One electron in SO₆⁶³⁺, with neighbouring nuclei 0.5 bohr apart

Nuclei of charges 16, 8, 8, 8, 8, 8 and 8 are fixed with the last six 0.5 bohr from the first, along ±x, ±y and ±z. In atomic units and in the continuum, an electron has h = −∇²/2 − Σ Zₖ/rₖ. Bound its lowest level E.

Final and intermediate bounds are rounded outwards (lower ones down, upper ones up), with their coefficients rounded in the safe direction and distances between nuclei down. Gaps come from the printed bounds.

1. The united atom. With kinetic shares 1/4, 1/8, 1/8, 1/8, 1/8, 1/8, 1/8, h is an average of atoms of charge 64, so E ≥ −64²/2 = −2048.

2. A ball around each nucleus. For any vector field F, −∇² ≥ div F − F². Take F outward, of size Z(1 − x²) with x = r/a, in disjoint balls of radius a, and zero outside. In a ball that leaves the potential −W, with W ≤ Z²(1 − x²)²/2 + 2Zx/a + Σ Zₖ/(dₖ − ax), summed over the other nuclei at distances dₖ. That sum is convex, so it lies below its chord. The resulting quartic is convex for x ≥ 0.6, and below that x² − x⁴/2 ≥ 0.82x². Outside the balls the attraction is harmonic, so it peaks on a surface, where it's below W. Hence E ≥ −max W.
Nucleus 1, a = 0.25: the chord runs from 48/0.5 = 96 to 48/0.25 = 192, so
W ≤ 224 + 224x − 256x² + 128x⁴ ≤ max(224 + 224²/(4·209.92), 320) = 320.
Nuclei 2, 3, 4, 5, 6 and 7, a = 0.25: the chord runs from 16/0.5 + 32/0.7071 + 8 ≤ 85.26 to 16/0.25 + 32/0.4571 + 8/0.75 ≤ 144.7, so
W ≤ 117.26 + 123.5x − 64x² + 32x⁴ ≤ max(117.26 + 0.6·123.5 − 0.36·52.48, 208.76) ≤ 208.8.
So E ≥ −320.

3. A trial state. Put e^(−s) at nucleus 1, with s = 16r. Its kinetic energy is (1/2)·16², and its potential is 16·v(s), with v = 1/s − (1/s + 1)e^(−2s).
Charge 16 at the centre: v = 1.
Charge 48 at distance 0.5: s = 8 and v ≥ 0.12499.
So E ≤ (1/2)·16² − 16·(16 + 48·0.12499) ≤ −223.9.

Result: −320 ≤ E ≤ −223.9. Relative to the trial state's total binding, 223.9, the gaps are 815% (united atom) and 42.9% (balls). The nuclei repel by 768/0.5 + 768/(0.5√2) + 192 ≥ 2814.1, so the total is at least 2494.1, above the −128 of separated nuclei.

Second case. Nuclei of charges 16, 8, 8, 8, 8, 8 and 8 are fixed with the last six 0.8 bohr from the first, along ±x, ±y and ±z.

1. The united atom. As in the last case.

2. A ball around each nucleus.
Nucleus 1, a = 0.4: the chord runs from 48/0.8 = 60 to 48/0.4 = 120, so
W ≤ 188 + 140x − 256x² + 128x⁴ ≤ max(188 + 140²/(4·209.92), 200) ≤ 211.4.
Nuclei 2, 3, 4, 5, 6 and 7, a = 0.4: the chord runs from 16/0.8 + 32/1.131 + 8/1.6 ≤ 53.30 to 16/0.4 + 32/0.731 + 8/1.2 ≤ 90.45, so
W ≤ 85.3 + 77.15x − 64x² + 32x⁴ ≤ max(85.3 + 0.6·77.15 − 0.36·52.48, 130.45) ≤ 130.5.
So E ≥ −211.4.

3. A trial state. Put e^(−s) at nucleus 1, with s = 16r. Its kinetic energy is (1/2)·16², and its potential is 16·v(s), with v = 1/s − (1/s + 1)e^(−2s).
Charge 16 at the centre: v = 1.
Charge 48 at distance 0.8: s = 12.8 and v ≥ 0.078124.
So E ≤ (1/2)·16² − 16·(16 + 48·0.078124) ≤ −187.9.

Result: −211.4 ≤ E ≤ −187.9. Relative to the trial state's total binding, 187.9, the gaps are 990% (united atom) and 12.5% (balls). The nuclei repel by 768/0.8 + 768/(0.8√2) + 192/1.6 ≥ 1758.8, so the total is at least 1547.4, above the −128 of separated nuclei.

Third case. Nuclei of charges 16, 8, 8, 8, 8, 8 and 8 are fixed with the last six 3 bohr from the first, along ±x, ±y and ±z.

1. The united atom. As in the last case.

2. A ball around each nucleus.
Nucleus 1, a = 1.5: the chord runs from 48/3 = 16 to 48/1.5 = 32, so
W ≤ 144 + 37.34x − 256x² + 128x⁴ ≤ max(144 + 37.34²/(4·209.92), 53.34) ≤ 145.7.
Nuclei 2, 3, 4, 5, 6 and 7, a = 1.5: the chord runs from 16/3 + 32/4.242 + 8/6 ≤ 14.22 to 16/1.5 + 32/2.742 + 8/4.5 ≤ 24.12, so
W ≤ 46.22 + 20.57x − 64x² + 32x⁴ ≤ max(46.22 + 20.57²/(4·52.48), 34.79) ≤ 48.3.
So E ≥ −145.7.

3. A trial state. Put e^(−s) at nucleus 1, with s = 16r. Its kinetic energy is (1/2)·16², and its potential is 16·v(s), with v = 1/s − (1/s + 1)e^(−2s).
Charge 16 at the centre: v = 1.
Charge 48 at distance 3: s = 48 and v ≥ 0.020833.
So E ≤ (1/2)·16² − 16·(16 + 48·0.020833) ≤ −143.9.

Result: −145.7 ≤ E ≤ −143.9. Relative to the trial state's total binding, 143.9, the gaps are 1323% (united atom) and 1.3% (balls). A Gaussian basis gives −144.0 (uncertified), 1.7 above the lower bound and 0.1 below the upper. The nuclei repel by 768/3 + 768/(3√2) + 192/6 ≥ 469.0, so the total is at least 323.3, above the −128 of separated nuclei.